Band bottom of a base-centred orthorhombic array of quantum dots with space group Cmcm

A particle in the infinite continuum has H = −∇²/(4π²) + V. The cell is spanned by perpendicular vectors of lengths 1, 0.8 and 1.25, with the extra translation (1/2, 1/2, 0). With centres in fractional coordinates, V = −6 in cubes of side 0.48 (parallel to the axes) centred at (0, 0.35, 1/4) and (0, 0.65, 3/4); and V = 0 elsewhere. Bound its least energy E₀.

Bounds are rounded outwards (lower ones down, upper ones up), and each term in a sum's upper bound is rounded up. Percentage widths come from the printed numbers.

The cubes fill f = 4×0.48³ ≈ 0.44237 of the cell. So ⟨V⟩ ≈ −2.6542, its variance is σ² ≈ 8.880, and −6 ≤ E₀ ≤ −2.65. Wave vectors are listed in the reciprocal basis, so exp(2πi G·r) is periodic for integers G = (h, j, l) with h + j even, and |G|² = h² + 1.5625j² + 0.64l². The ground state is periodic, and every wave but the constant has kinetic energy t = |G|² ≥ 0.64. Temple's bound fails, since 0.64 − 6 doesn't exceed ⟨V⟩. Capping all those t at 0.64 lowers H to 0.64 + V minus 0.64 times the projector on the constant. So E is a lower bound if 0.64 + V − E is positive, with harmonic mean at least 0.64. At E = −5.67 that mean is 1/(0.44237/0.31 + 0.55763/6.31) ≈ 0.660.

The Fourier coefficients are V(G) = V f F S, where F is the product of sin x/x at x = π × side × each Cartesian component of G, and S is the mean of exp(−2πi G·r) over the centres. Let w sum |V(G)|² over a set of equivalent G, so that by Parseval the w total σ². Among the first shells, it vanishes for (0, 0, 1), (2, 0, 1) and (0, 0, 3). Off the constant, H ≥ t − 6, so by the Schur complement any E below −5.36 with Σ w/(t − 6 − E) ≤ ⟨V⟩ − E is a lower bound. Try E = −5.44, with F and w calculated from unrounded values:

G | count | t | F | S | w | w/(t − 0.56) ≤
(0, 0, 2) | 2 | 2.56 | 0.276 | −1 | 1.074 | 0.537
(1, 1, 0) | 4 | 2.5625 | 0.334 | −0.588 | 1.086 | 0.543
(1, 1, 1) | 8 | 3.2025 | 0.259 | −0.809 | 2.467 | 0.934
(2, 0, 0) | 2 | 4 | 0.042 | 1 | 0.0243 | 0.008
(1, 1, 2) | 8 | 5.1225 | 0.092 | 0.588 | 0.165 | 0.037

The remaining 4.064, or 46% of σ², has t ≥ 6.25 and adds at most 0.715. The total, 2.774, is under ⟨V⟩ − E ≥ 2.785, so E₀ ≥ −5.44, which beats −5.67.

Now keep all waves below t = Λ, and write [g] for a function's matrix in them. Schur's bound subtracts ([V²] − [V]²)/(Λ − 6 − E) from [V]. Capping the kinetic energy at Λ replaces [V] by [1/(Λ + V − E)]⁻¹ − Λ + E, since a positive g is at least [1/g]⁻¹. Either way, E is a lower bound if t plus that matrix has no eigenvalue below E.

waves | Λ | Ritz (upper) | Schur | capped | width/(⟨V⟩ − E₀) | time
1 | 0.640 | −2.65 | −7.28 | −5.67 | 188% | 6 ms
17 | 4 | −4.01 | −5.24 | −4.60 | 37% | 7 ms
43 | 8.32 | −4.18 | −4.52 | −4.40 | 14% | 9 ms
157 | 17.6 | −4.238 | −4.326 | −4.309 | 4.4% | 44 ms
399 | 33.3 | −4.253 | −4.285 | −4.282 | 1.8% | 0.3 s
979 | 61.6 | −4.258 | −4.271 | −4.271 | 0.81% | 2.9 s

So −4.271 ≤ E₀ ≤ −4.258. The table's percentages take ⟨V⟩ − E₀ as 1.6038. From 157 waves on, the width falls about as Λ^−1.4. The Ritz state has kinetic energy 1.0, and 88% of its weight in the cubes, which fill 44%.

Second-order perturbation theory has Σw/t ≈ 0.420 + 0.424 + 0.770 + 0.006 + 0.032, plus at most 0.651. Its energy, in [−4.96, −4.30], is provably too low.

At other strengths:

V scaled by | ⟨V⟩ | capped, one wave | E₀ from 399 waves
−1 | 2.65 | 0.26 | [1.398, 1.430]
0.25 | −0.66 | −1.22 | [−0.787, −0.783]
1 | −2.65 | −5.67 | [−4.282, −4.253]
4 | −10.62 | −23.65 | [−21.60, −21.47]